Weighted Anderson clusters for the spin-3/2 Heisenberg asymmetric sawtooth chain with biquadratic exchange

Each cell n ∈ ℤ has spins aₙ and bₙ of length 3/2 (ħ = 1), and

H = Σₙ [aₙ·bₙ + 0.5 bₙ·aₙ₊₁ + 1.5 aₙ·aₙ₊₁ + 0.2 (aₙ·bₙ)² + 0.1 (bₙ·aₙ₊₁)² + 0.3 (aₙ·aₙ₊₁)²].

Bound the ground-state energy per cell, e, by sharing each coupling among its copies in a finite cluster, equally and then optimally.

Gaps come from the printed, rounded bounds.

If the translates of K add up to H, then e is at least K's lowest level. All bounds are verified and rounded outwards. On the consecutive sites a₁, b₁, a₂, equal shares give

K = a₁·b₁ + (1/2) b₁·a₂ + (3/2) a₁·a₂ + (1/5) (a₁·b₁)² + (1/10) (b₁·a₂)² + (3/10) (a₁·a₂)².

For total spin ½, with a₁ + b₁ of length 1 or 2, the matrix is [[−45/16, −3√3/20], [−3√3/20, −45/16]]. The sectors of K begin at −(225 + 12√3)/80 ≈ −3.0723 for total spin ½ (2 multiplets), −2.066 for 3/2 (4), −0.744 for 5/2 (3), (315 − 78√3)/80 ≈ 2.249 for 7/2 (2) and 9.7875 for 9/2 (1). So e ≥ −3.073.

On the consecutive sites b₁, a₂, b₂, a₃ (written b₁…a₃), equal shares give

K = a₂·b₂ + (1/4) (b₁·a₂ + b₂·a₃) + (3/2) a₂·a₃ + (1/5) (a₂·b₂)² + (1/20) [(b₁·a₂)² + (b₂·a₃)²] + (3/10) (a₂·a₃)².

The lowest sectors of K begin at −2.066 for total spin 0 (4 multiplets), −2.682 for 1 (9), −2.9543 for 2 (11) and −2.088 for 3 (10). So e ≥ −2.955.

The lowest multiplet has ⟨b₁·a₂⟩ = −1.76 and ⟨b₂·a₃⟩ = −0.80; ⟨(b₁·a₂)²⟩ = 5.99 and ⟨(b₂·a₃)²⟩ = 0.76. To first order, moving part of a positive coupling to a copy with a higher mean raises the level, though the joint optimum need not follow this for every copy. Optimizing and rounding gives

K = a₂·b₂ + 0.4 b₁·a₂ + 0.1 b₂·a₃ + 1.5 a₂·a₃ + 0.2 (a₂·b₂)² + 0.15 (b₁·a₂)² − 0.05 (b₂·a₃)² + 0.3 (a₂·a₃)².

The lowest sectors of K begin at −2.066 for total spin 0, −2.676 for 1, −2.671 for 2 and −2.578 for 3. So e ≥ −2.676. This cluster's −2.652 in the table below uses the shares before rounding.

Matrix-product states of bond dimension χ give e ≤ −1.509 (χ = 2), −1.929 (χ = 4), −1.948 (χ = 8), −1.955 (χ = 16) and −1.956 (χ = 32 to 48). For 6 of the 9 clusters tried, picked by their results, the table has the lower bound with equal shares, that level's total spin, and the bound with optimized shares. A gap is the distance to −1.956 as a fraction of that bound's depth below the infinite-temperature energy of 2.8125.

cluster | spins | states | equal shares | total spin | gap | optimized | gap | time
a₁b₁a₂ | 3 | 64 | −3.073 | ½ | 23% | −3.073 | 23% | 0.02 s
b₁…a₃ | 4 | 256 | −2.955 | 2 | 21% | −2.652 | 15% | 0.04 s
a₁…a₃ | 5 | 1024 | −2.382 | 3/2 | 8.9% | −2.154 | 4.2% | 0.2 s
a₁…b₃ | 6 | 4096 | −2.441 | 1 | 10% | −2.147 | 4.0% | 1 s
a₁…a₄ | 7 | 16384 | −2.282 | 3/2 | 6.8% | −2.081 | 2.6% | 5 s
b₁…b₄ | 7 | 16384 | −2.484 | 3/2 | 11% | −2.138 | 3.8% | 5 s

So −2.081 ≤ e ≤ −1.956. The lower bound comes from the row a₁…a₄, by a separate certificate that is not printed. Optimized, a₁…a₃ already beats the −2.282 of seven spins with equal shares.

On a₁…a₄, the rounded shares below, listed from left to right, prove e ≥ −2.097. This cluster's −2.081 in the table above uses the shares before rounding. At the optimum, some state of the lowest level gives all copies of a term one mean. The means are uncertified.

term | copies' means at equal shares | new shares | common mean at the optimum | trial state
aₙ·bₙ | −2.71, −1.64, −1.77 | 0.06, 0.48, 0.46 | −1.635 | −1.514
bₙ·aₙ₊₁ | −0.52, −0.60, −0.84 | 0.19, 0.27, 0.04 | −0.766 | −0.529
aₙ·aₙ₊₁ | −1.67, −1.73, −2.14 | 0.41, 0.75, 0.34 | −1.879 | −1.938
(aₙ·bₙ)² | 7.52, 4.39, 4.69 | 0, 0.08, 0.12 | 4.224 | 3.944
(bₙ·aₙ₊₁)² | 2.52, 3.55, 0.94 | 0.07, 0.04, −0.01 | 3.389 | 3.791
(aₙ·aₙ₊₁)² | 4.24, 5.15, 5.74 | 0.09, 0.13, 0.08 | 5.237 | 5.202

Periodic rings have the uncertified energies per cell −1.9806 for 3 cells (inside [−2.081, −1.956]) and −2.0084 for 4 (inside).

With coupling J on (aₙ·aₙ₊₁)², the cluster b₁…a₃ has these rounded best shares. The upper bounds use χ ≤ 16.

J | equal-share bound | shares of bₙ·aₙ₊₁ | (bₙ·aₙ₊₁)² | e ≥ | e ≤
0.15 | −3.997 | 0.28, 0.22 | 0.14, −0.04 | −3.692 | −2.833
0.45 | −2.337 | 0.46, 0.04 | 0.1, 0 | −2.283 | −1.281
0.6 | −2.246 | 0.52, −0.02 | 0.06, 0.04 | −2.163 | −0.733
0.9 | −2.071 | 0.6, −0.1 | 0.1, 0 | −1.974 | 0.173